Choosing moments to bound the energy of p-quinone methide in the Hubbard model

The molecule is C₇H₆O, with the SMILES C=C1C=CC(=O)C=C1. Its eight heavy atoms, numbered in that order, have one π orbital each, and the eight bonds are 1–2–3–4–5–6, 7–8, 2–8 and 5–7. The Hamiltonian is H = −t Σ hᵢⱼ + Σ εᵢnᵢ + U Σ nᵢ↑nᵢ↓, where hᵢⱼ = Σσ (c†ᵢσ cⱼσ + h.c.) hops along a bond. Here t = 1 and U = 3, so energies are in units of t. The site energy εᵢ is −1 on oxygen 6, and 0 elsewhere.

E₀ is the lowest energy of this finite lattice model with eight π electrons. Which of 10 families of constraints raise a lower bound on it most?

Bounds are rounded outwards (lower ones down, upper ones up), and in the table of candidates, shares between 1.5% and 2% are rounded down. Unless stated otherwise, gaps and percentages come from the printed numbers.

The Hückel levels are −2.251, −1.686, −1, −0.724, 0.121, 1, 1.396 and 2.145, so eight free electrons close a shell below a gap of 0.845, at a total of −11.32. With the interaction, the best determinant found, which breaks spin symmetry with |n↑ − n↓| up to 0.82, gives E₀ ≤ −5.7297, and a Lanczos vector of spin 0 over 4900 determinants gives E₀ ≤ −6.5274. Their difference, 0.7977, serves as the correlation energy.

A ground state makes the matrix ⟨A†B⟩ positive semidefinite for A, B in any list of operators, and has ⟨A†(Σnᵢ − 8)⟩ = 0, so the least ⟨H⟩ under these conditions is a lower bound. The first list has 1, cᵢσ, nᵢ, nᵢ↑nᵢ↓, cᵢ↑cᵢ↓, the spins Sᵢ and their adjoints. Averaging over spin rotations and the symmetry (3↔8, 4↔7) leaves 136 unknown moments, and the bound is −10.9248. No state has the optimal moments found. They make atom 2 empty, single and double with probabilities p₀ = 0.000, p₁ = 1.000 and p₂ = 0.000, for which Cauchy–Schwarz limits √(⟨h₁₂⟩² + ⟨h₂₃⟩² + ⟨h₂₈⟩²) to √(8p₁)(√p₀ + √p₂) = 0.00, yet they have √(1.517² + 0.905² + 0.905²) = 1.98.

At atom 2 the equations of motion are
  [c₂↑, H] = −c₁↑ − c₃↑ − c₈↑ + 3n₂↓c₂↑,
  [n₂↓c₂↑, H] = 3n₂↓c₂↑ − (n₂↓c₁↑ − S⁻₂c₁↓ + c†₁↓c₂↑c₂↓) − (n₂↓c₃↑ − S⁻₂c₃↓ + c†₃↓c₂↑c₂↓) − (n₂↓c₈↑ − S⁻₂c₈↓ + c†₈↓c₂↑c₂↓).
They suggest some of these 10 candidates, each taken together with adjoints, spin-rotated images and i ↔ j:
- Hubbard operators: nᵢ↓cᵢ↑ on the 8 atoms
- bond hops: c†ᵢσ cⱼσ′ on the 8 bonds
- bond pairs: cᵢσ cⱼσ′ on the 8 bonds
- spin-dressed electrons: Sᶻᵢcⱼ↑ + S⁻ᵢcⱼ↓ on the 8 bonds
- charge-dressed electrons: nᵢcⱼ↑ on the 8 bonds
- exchange operators: Sᵢ·Sⱼ on the 8 bonds
- assisted hops: Σσ (nᵢ,−σ − ½)c†ᵢσ cⱼσ on the 8 bonds
- distant spin dressings: Sᶻᵢcₖ↑ + S⁻ᵢcₖ↓ on the 10 pairs i, k two bonds apart
- two-site density matrices: ρ ⪰ 0 on the 8 bonds
- three-site density matrices: ρ ⪰ 0 on the 10 connected triples

Each round tries every candidate left. The table gives the share of the remaining gap that it closes, and the best is kept. A row ends when its family is kept. Nothing tried in round 6 reaches 2%, so we stop there. Figures for sets whose bounds aren't printed use unrounded values.

candidate | round 1 | round 2 | round 3 | round 4 | round 5 | round 6
Hubbard operators | 88%
bond hops | 82% | 0.2% | 12% | 1% | 1.8% | 1%
bond pairs | 48% | 0% | 0% | 0% | 0% | <0.1%
spin-dressed electrons | 0% | 54%
charge-dressed electrons | 60% | 18% | 11% | 10%
exchange operators | 0% | 0% | 0% | 0% | 0% | 0%
assisted hops | 45% | 0% | 0.3% | <0.1% | 0.2% | 0%
distant spin dressings | 0% | 33% | 52%
two-site density matrices | 37% | 0% | 1% | 0.4% | 1% | 0%
three-site density matrices | 73% | 16% | 30% | 6% | 11%

round | added | moments | largest block | seconds for the kept set | E₀ ≥ | gap/correlation energy
1 | Hubbard operators | 188 | 12 | 0.06 | −7.0727 | 68%
2 | spin-dressed electrons | 349 | 22 | 0.1 | −6.7794 | 32%
3 | distant spin dressings | 655 | 32 | 0.6 | −6.6490 | 15%
4 | charge-dressed electrons | 982 | 42 | 1.7 | −6.6369 | 14%
5 | three-site density matrices | 1208 | 42 | 2.6 | −6.6251 | 12%

The spin-dressed electrons work together with the Hubbard operators: they raise the bound by under 0.001 in round 1, but by 0.2933 in round 2. Once the Hubbard operators are in, the gain from bond hops falls from 3.608 to under 0.001. Leaving one family out of the final set multiplies its gap by 3.1 (Hubbard operators), 2.3 (spin-dressed electrons), 1.55 (distant spin dressings), 1.18 (charge-dressed electrons) and 1.12 (three-site density matrices).

Here are some uncertified moments of the optima found, beside the symmetry-averaged trial state's. Spin correlations are left out where the energy needn't fix them yet.

moment | round 1 | round 2 | round 5 | trial state
⟨n₁⟩ | 0.999 | 0.986 | 0.984 | 0.984
⟨n₂⟩ | 0.998 | 0.985 | 0.989 | 0.989
⟨n₃⟩ | 0.994 | 0.988 | 0.987 | 0.987
⟨n₄⟩ | 0.991 | 0.988 | 0.989 | 0.988
⟨n₅⟩ | 0.950 | 0.956 | 0.946 | 0.939
⟨n₁↑n₁↓⟩ | 0.061 | 0.072 | 0.079 | 0.085
⟨n₂↑n₂↓⟩ | 0.139 | 0.141 | 0.145 | 0.150
⟨n₃↑n₃↓⟩ | 0.109 | 0.118 | 0.125 | 0.129
⟨n₄↑n₄↓⟩ | 0.106 | 0.118 | 0.126 | 0.129
⟨n₅↑n₅↓⟩ | 0.124 | 0.132 | 0.130 | 0.132
⟨h₁₂⟩ | 1.164 | 1.194 | 1.197 | 1.248
⟨h₂₃⟩ | 0.934 | 0.890 | 0.862 | 0.830
⟨h₃₄⟩ | 1.262 | 1.311 | 1.357 | 1.374
⟨h₄₅⟩ | 0.926 | 0.884 | 0.863 | 0.829
⟨h₅₆⟩ | 1.200 | 1.223 | 1.226 | 1.280
⟨S₁·S₂⟩ | – | −0.374 | −0.349 | −0.369
⟨S₂·S₃⟩ | – | −0.229 | −0.164 | −0.148
⟨S₃·S₄⟩ | – | −0.424 | −0.407 | −0.409
⟨S₄·S₅⟩ | – | −0.217 | −0.159 | −0.142

The mean occupations per one-electron orbital, each rounded on its own, are:

level | round 1 | round 2 | round 5 | trial state
−2.251 | 1.929 | 1.909 | 1.897 | 1.900
−1.686 | 1.851 | 1.857 | 1.853 | 1.861
−1.000 | 1.789 | 1.821 | 1.835 | 1.832
−0.724 | 1.365 | 1.451 | 1.495 | 1.500
0.121 | 0.708 | 0.587 | 0.545 | 0.524
1.000 | 0.190 | 0.170 | 0.158 | 0.165
1.396 | 0.114 | 0.118 | 0.126 | 0.129
2.145 | 0.055 | 0.087 | 0.091 | 0.091

With the multipliers checked in interval arithmetic, the families kept give −6.6251 ≤ E₀ ≤ −6.5274. For other values of U, here is the bracket with the first list and Hubbard operators, and the share of it that one more family closes.

U | 1 | 2 | 4 | 8 | 16
E₀ ≤ | −9.342 | −7.753 | −5.595 | −3.608 | −2.356
E₀ ≥ | −9.445 | −8.078 | −6.297 | −4.405 | −2.904
bond hops | 0% | 0% | 0.4% | 1% | 0.5%
bond pairs | 0% | 0% | 0% | 0% | 0%
spin-dressed electrons | 55% | 54% | 54% | 56% | 59%
charge-dressed electrons | 25% | 17% | 20% | 21% | 17%
exchange operators | 0% | 0% | 0% | 0% | 0%
assisted hops | 0% | 0% | 0% | 0% | 0%
distant spin dressings | 42% | 37% | 30% | 20% | 11%
two-site density matrices | 0.1% | 0% | 0% | 0% | 0%
three-site density matrices | 12% | 11% | 20% | 33% | 44%